Six spin-polarized electrons on Haldane's sphere at 2l = 25 with Coulomb repulsion

N = 6 spin-polarized electrons share the 26 orbitals of one Landau level on a sphere, a finite shell with l = 25/2. That is the value 2l = 5 N − 5 of Laughlin's ν = 1/5 state. With n_m the number of pairs of angular momentum 2l − m (m odd), and Haldane's pseudopotentials V_m as coefficients,
H = 0.4641 n₁ + 0.296 n₃ + 0.2381 n₅ + 0.2072 n₇ + 0.1878 n₉ + 0.1744 n₁₁ + 0.1649 n₁₃ + 0.1579 n₁₅ + 0.1527 n₁₇ + 0.149 n₁₉ + 0.1464 n₂₁ + 0.1449 n₂₃ + 0.1442 n₂₅.
These are the rounded values for 1/r (in units of e²/εℓ) in the n = 0 Landau level, with r the chord in magnetic lengths ℓ and radius √(25/2). There is no neutralizing background. Bound the ground-state energy E.

Bounds are rounded outwards (lower ones down, upper ones up), and the certificate's constant down. Gaps come from the printed numbers.

The 13 numbers n_m ≥ 0 sum to 15. Spread evenly over the pair states they give 3.6416, the mean energy of all 230,230 states. The occupations 10000000000111100000000001 of the L_z orbitals give E ≤ 3.1213. An unrestricted determinant (80 ms) gives E ≤ 2.9993. The best vector in 5,444 occupation states (0.2 s) gives E ≤ 2.9389. Gaps to the best upper bound are given as shares of the 0.7027 gained below that mean.

Minimizing ⟨H⟩ over mean n_m, under conditions that every state obeys, bounds E from below. The rank-k density multipole has the square G_k = 6 + 2 Σ R_k(m) n_m ≥ 0, where the 6j symbol in R_k(m) = 26(−1)^m{25/2 25/2 25−m; 25/2 25/2 k} makes it a polynomial in x = (25 − m)(26 − m)/337.5 − 1: R₁ = x, R₂ = (675 x² + 2 x − 225)/448.
With G₁ alone, the minimum 2.8105 has n₉ = 450/31 and n₁₁ = 15/31, where R₁ ≈ −0.194, −0.378 and G₁ = 0. Dually, with rounded multipliers, every V_m ≥ 0.2019 + 0.0729 R₁, and Σ R_k n_m ≥ −3, so E ≥ 15·0.2019 − 3·0.0729 ≥ 2.8098.
With G₁ and G₂ alone, the minimum 2.9035 has n₇ ≈ 11.17, n₉ ≈ 0.851 and n₂₅ ≈ 2.98, where R₂ ≈ −0.502, −0.446, 1.000 and G₁ = G₂ = 0. Dually, again with rounded multipliers, every V_m ≥ 0.2188 + 0.1005 R₁ + 0.0258 R₂, so E ≥ 15·0.2188 − 3·0.1263 ≥ 2.9031.
With G₁, …, G₃ alone, the minimum 2.9039 has n₇ ≈ 11.29, n₉ ≈ 0.648, n₂₁ ≈ 0.599 and n₂₅ ≈ 2.46, where R₃ ≈ −0.028, 0.270, −0.668, −1.000 and G₁ = G₂ = G₃ = 0.
With G₁, …, G₈ alone, the minimum 2.9040 has n₇ ≈ 11.30, n₉ ≈ 0.633, n₂₃ ≈ 2.05 and n₂₅ ≈ 1.01, where R₇ ≈ −0.094, 0.293, −0.542, −1.000 and G₁ = G₂ = G₇ = 0.
Each row gives the bound, and the multipole that its minimum violates most, both from unrounded n_m.
conditions | E ≥ | gap | worst multipole | time
G_k, k ≤ 1 | 2.8105 | 18% | G₂ = −7.2 | <1 ms
G_k, k ≤ 2 | 2.9035 | 5.0% | G₁₇ = −6.2 | <1 ms
G_k, k ≤ 3 | 2.9039 | 5.0% | G₁₇ = −5.6 | <1 ms
G_k, k ≤ 4 | 2.9039 | 5.0% | G₁₇ = −5.6 | <1 ms
G_k, k ≤ 5 | 2.9039 | 5.0% | G₁₇ = −5.6 | <1 ms
G_k, k ≤ 6 | 2.9039 | 5.0% | G₁₇ = −5.6 | <1 ms
G_k, k ≤ 8 | 2.9040 | 5.0% | G₁₁ = −1.0 | 1 ms
G_k, k ≤ 10 | 2.9040 | 5.0% | G₁₁ = −1.0 | 1 ms
G_k, k ≤ 12 | 2.9042 | 4.9% | G₁₆ = −1.8 | 2 ms
G_k, k ≤ 16 | 2.9045 | 4.9% | G₁₇ = −0.75 | 3 ms
G_k, k ≤ 20 | 2.9052 | 4.8% | all ≥ 0 | 5 ms
Onsager's choice, subtracting the potential's own multipole expansion, gives 1.2376 (gap 242%).

A rounded certificate for the full linear program subtracts
0.057 G₁ + 0.0172 G₂ + 0.0007 G₁₁ + 0.0014 G₁₆ + 0.001 G₁₇
from H, leaving the constant −0.463800 and pair energies ≥ 0.224400. So E ≥ 15·0.224400 − 0.463800 ≥ 2.9022. The best trial state's excess of 0.0367 over that sits, by unrounded values, in G₂ (25%), G₁₆ (13%), G₁₁ (12%), n₁₁ (9%), G₁₇ (9%) and n₁₃ (7%), with the other 25% in smaller terms. The unrounded certificate, which isn't printed, proves the stronger 2.9052.

For cubic O, O†O + OO† has no three-body part, so it constrains the n_m too. Its positivity for O = a†a†a† (T1: 33 blocks up to 4×4, 30 ms) leaves the bound as it is. Adding O = a†a†a (T2: 37 blocks up to 13×13, 0.1 s) gives 2.9295 (gap 1.3%). In all, 2.9295 ≤ E ≤ 2.9389, with the lower bound from the run with T2, whose own certificate isn't printed.

The mean n_m for m ≤ 19 at each optimum, and the structure factor from all the unrounded n_m (uncertified):
m | x | spread evenly | linear program | + T1, T2 | best trial
1 | 0.78 | 2.26 | 0 | 0.00 | 6×10⁻⁵
3 | 0.50 | 2.08 | 0 | 0.00 | 0.11
5 | 0.24 | 1.89 | 0.19 | 3.21 | 3.69
7 | 0.01 | 1.71 | 10.86 | 4.95 | 3.98
9 | −0.19 | 1.52 | 0.88 | 2.46 | 2.33
11 | −0.38 | 1.34 | 0 | 1.01 | 1.12
13 | −0.54 | 1.15 | 0 | 0.27 | 0.56
15 | −0.67 | 0.97 | 0 | 0.00 | 0.41
17 | −0.79 | 0.78 | 0 | 0.41 | 0.47
19 | −0.88 | 0.60 | 0 | 0.66 | 0.67
G_k/6 for k = 1, …, 12, linear program: 0, 0, 0.03, 3.32, 0.34, 0.53, 0.11, 2.49, 1.04, 0.67, 0, 1.46.
+ T1, T2: 0.00, 0.06, 0.38, 2.37, 0.86, 0.68, 0.77, 1.12, 1.14, 1.03, 0.99, 1.05.
Best trial: 0.00, 0.09, 0.49, 2.07, 1.01, 0.80, 0.72, 1.03, 1.10, 1.12, 1.08, 1.01.

Adding ⟨H⟩ ≤ 2.939 and extremizing each quantity proves that every ground state has ⟨n₁⟩ ≤ 0.08, ⟨n₃⟩ ≤ 0.52, 8.88 ≤ ⟨G₄⟩ ≤ 15.86 and G₁ ≤ 0.163. As L(L + 1) = 168.75 G₁, its angular momentum is L ≤ 4, out of a possible 60.